Spectral gap of a quantum graph with 13 vertices and 18 wires

The wires are AB, AE, CH, DK, EL, FG, FJ, HI of length 1; CF, CI of length 2; AC, BG, BJ, CD, DE, GH, GJ, IM of length 4. The Hamiltonian is −d²/dx², with ψ continuous and outgoing slopes that add up to zero at each vertex, so λ₁ = 0. Bound the gap λ₂. Which wire's length matters most?

Bounds are rounded outwards (lower ones down, upper ones up). Percentages and ratios come from the printed bounds.

Cutting DK, EL or IM disconnects the graph, so rearrangement compares it only with an interval of the same length 44 (Nicaise): λ₂ ≥ π²/1936 ≥ 0.00509.

From above, take ψ linear on each wire, with A = −4, B = −3, C = 2, D = −6, E = −6, F = 1, G = 1, H = 4, I = 5, J = 0, K = −6, L = −6, M = 12.

wire | ℓ | ∫ψ′² | ∫ψ | ∫ψ²
AB | 1 | 1 | −7/2 | 37/3
AC | 4 | 9 | −4 | 16
AE | 1 | 4 | −5 | 76/3
BG | 4 | 4 | −4 | 28/3
BJ | 4 | 9/4 | −6 | 12
CD | 4 | 16 | −8 | 112/3
CF | 2 | 1/2 | 3 | 14/3
CH | 1 | 4 | 3 | 28/3
CI | 2 | 9/2 | 7 | 26
DE | 4 | 0 | −24 | 144
DK | 1 | 0 | −6 | 36
EL | 1 | 0 | −6 | 36
FG | 1 | 0 | 1 | 1
FJ | 1 | 1 | 1/2 | 1/3
GH | 4 | 9/4 | 10 | 28
GJ | 4 | 1/4 | 2 | 4/3
HI | 1 | 1 | 9/2 | 61/3
IM | 4 | 49/4 | 34 | 916/3
all | 44 | 62 | −3/2 | 2174/3

With its mean removed, λ₂ ≤ 62/(2174/3 − (−3/2)²/44) = 32736/382597 ≤ 0.08557.

On all such functions, ∫ψ′² − 0.084∫ψ² has the diagonal (2.082, 1.248, 2.136, 1.248, 2.082, 2.388, 1.386, 2.082, 1.554, 1.248, 0.972, 0.972, 0.138) and the off-diagonals −1.014 for ℓ = 1, −0.528 for ℓ = 2 and −0.306 for ℓ = 4. Of its pivots 2.08, 0.754, 2.06, 1.20, 1.14, 2.24, 0.733, 1.17, −0.255, 4.69, 0.109, 0.159, 0.00048, one is negative, so these functions' gap exceeds 0.084. The rest of a general ψ vanishes at the vertices, adds its energy without a cross term, and costs at least π²/16. By Cauchy–Schwarz, 1/λ₂ ≤ 1/0.084 + 16/π², so λ₂ ≥ 0.07393. Dividing the wires into equal elements, the same two arguments give:

length | nodes | lower | upper | width/upper | time
1 | 39 | 0.07736 | 0.07798 | 0.80% | 3 ms
1/2 | 83 | 0.07744 | 0.07760 | 0.21% | 7 ms
1/4 | 171 | 0.077465 | 0.077504 | 0.050% | 20 ms
1/8 | 347 | 0.0774708 | 0.0774805 | 0.013% | 80 ms

On a wire of length ℓ, a solution of energy k² is fixed by its end values, which allows an exact count. The number of levels below k² is Σ⌊kℓ/π⌋ plus the number of negative Gaussian pivots of the vertex matrix with diagonal Σ cot kℓ and off-diagonals −1/sin kℓ.

Here every kℓ is below π, so only the pivots count.

k | pivots, A to M | count
0.27833 | 7.49, 2.72, 7.42, 4.32, 4.10, 8.08, 2.62, 4.18, −0.899, 17.7, 0.396, 0.589, 9.9×10⁻⁵ | 1
0.27834 | 7.49, 2.72, 7.42, 4.32, 4.10, 8.08, 2.62, 4.18, −0.900, 17.7, 0.396, 0.589, −1.1×10⁻⁵ | 2

The count alone gives 0.0774675 ≤ λ₂ ≤ 0.0774732, and its lower bound is 15 times the first one. The elements' best lower bound is sharper, so in all 0.0774708 ≤ λ₂ ≤ 0.0774732.

Shortening a wire cannot lower λ₂. Here each in turn loses a length of 1/2.

wire | trial ψ at its vertices | new λ₂ ≥ | new λ₂ ≤ | change of midpoint
CD | 2, −6 | 0.079615 | 0.079616 | +2.8%
IM | 5, 12 | 0.082411 | 0.082412 | +6.4%
AC | −4, 2 | 0.078906 | 0.078907 | +1.9%
BG | −3, 1 | 0.078101 | 0.078102 | +0.81%
BJ | −3, 0 | 0.077967 | 0.077968 | +0.64%
CI | 2, 5 | 0.080269 | 0.080270 | +3.6%
GH | 1, 4 | 0.078126 | 0.078127 | +0.84%
AE | −4, −6 | 0.079555 | 0.079556 | +2.7%
CH | 2, 4 | 0.080119 | 0.080120 | +3.4%
AB | −4, −3 | 0.078364 | 0.078365 | +1.2%
CF | 2, 1 | 0.077718 | 0.077720 | +0.32%
FJ | 1, 0 | 0.077770 | 0.077771 | +0.39%
GJ | 1, 0 | 0.077498 | 0.077499 | +0.03%
HI | 4, 5 | 0.080201 | 0.080202 | +3.5%
DE | −6, −6 | 0.079171 | 0.079172 | +2.2%
DK | −6, −6 | 0.078690 | 0.078691 | +1.6%
EL | −6, −6 | 0.078846 | 0.078848 | +1.8%
FG | 1, 1 | 0.077492 | 0.077493 | +0.03%

Among these, the largest rise is 6.4%, for IM.